Grand potential of free fermions on the simple cubic lattice with two types of bond at T = 1

The infinite simple cubic lattice has a site at each integer (r₁,r₂,r₃). Sites that differ by (1,0,0) or (0,1,0) share a bond of type 1, and those that differ by (0,0,1) share a bond of type 2. Spinless fermions hop with the one-particle matrix h, whose elements are −3 on type 1 and −1 on type 2, with site energies 2 measured from the chemical potential. With Boltzmann's constant 1, bound W = 1 − T ln 2 − Ω, where Ω is the grand potential per site.

Bounds are rounded outwards (lower ones down, upper ones up), and the gaps between them come from the printed numbers.

Over h's eigenvalues ε, Ω = ⟨ε⟩/2 − T⟨ln 2cosh(ε/2T)⟩. So W is the mean of g(x) = ln cosh((1/2)√x) over the spectrum of x = h². As a sum of T ln(1 + x/ν²) over Matsubara frequencies ν, g has derivatives of alternating sign. The largest absolute row sum of h is 16, so x ≤ 256.

Summing the squares in a row of hᵏ gives the diagonal of h²ᵏ.
h²: 4×3² + 2² + 2×1² = 42; h⁴: 42² + 4×18² + 4×12² + 4×9² + 8×6² + 2×4² + 2×1² = 4282; h⁶: 4×297² + 236² + 2×123² + 4×108² + 8×81² + 12×54² + 8×36² + 12×27² + 8×9² + 2×6² + 2×1² = 592764.

For k = 0, 1, …, the moments mₖ = ⟨xᵏ⟩ begin 1, 42, 4282, 592764, 96370362, 17303425492, 3320610225244. The means of (256 − x)xᵏ begin 214, 6470, 503428, 55377222, 7367387180, 1109066700708.

A Gauss, Radau or Lobatto rule replaces the spectrum by a few weighted nodes with the same moments up to order K, fixing none, one or both ends of x's range as nodes. The others are the roots of a polynomial that is orthogonal under the weight which vanishes at those ends. The rule integrates a Hermite interpolant of g, whose remainder has one sign, so rules with a node at 0 give lower bounds and the others upper bounds.
K = 1: Lobatto gives (107/128) g(0) + (21/128) g(256), so W ≥ 1.198.
   Gauss gives g(42), so W ≤ 2.549.
K = 2: Radau gives 0.5880 g(0) + (882/2141) g(2141/21), so W ≥ 1.794.
   Radau gives 0.9479 g(3235/107) + 0.05212 g(256) ≈ 1.953 + 0.381, so W ≤ 2.334.
K = 3: Lobatto gives 0.5111 g(0) + 0.46665 g(77.81) + 0.022229 g(256) ≈ 0 + 1.735 + 0.162, so W ≥ 1.897.
   Gauss, from the roots of 1259x² − 206460x + 3280282, gives 0.81163 g(17.826) + 0.18837 g(146.16) ≈ 1.163 + 1.008, so W ≤ 2.171.
K = 4: Radau, from the roots of x² − 230.06x + 9342.0, gives 0.4240 g(0) + 0.4824 g(52.66) + 0.09355 g(177.4) ≈ 0 + 1.416 + 0.558, so W ≥ 1.974.
   Radau, from the roots of x² − 130.457x + 1591.72, gives 0.74083 g(13.624) + 0.2475 g(116.8) + 0.01170 g(256) ≈ 0.8720 + 1.1659 + 0.0855, so W ≤ 2.124.

Gaps are relative to the last row's midpoint, W ≈ 2.05, and some odd K are skipped.
K | W ≥ | W ≤ | gap/W
5 | 2.002 | 2.088 | 4.2%
6 | 2.023 | 2.074 | 2.5%
7 | 2.031 | 2.062 | 1.5%
8 | 2.038 | 2.057 | 0.93%
10 | 2.0442 | 2.0512 | 0.34%
12 | 2.0462 | 2.0490 | 0.14%
14 | 2.0470 | 2.0482 | 0.059%
These rules and 14 exact moments took 0.1 s. The high-temperature series begins 21/4 − 2141/96 + 49397/240 − 91016453/35840 ≈ −2351, with growing terms. At K = 8, knowing only x ≤ 512 gives W ≤ 2.060, and having no ceiling W ≤ 2.062, which multiply the gap by 1.2 and 1.3.

The derivatives of ½√x tanh(√x/2T) and of √x alternate too. At K = 14, the first gives the energy −1.5595 ≤ ⟨H − μN⟩ ≤ −1.5526 per site, hence for the entropy s = (⟨H − μN⟩ − Ω)/T, 0.1806 ≤ s ≤ 0.1888. The second gives −1.668 ≤ Ω ≤ −1.601 at T = 0.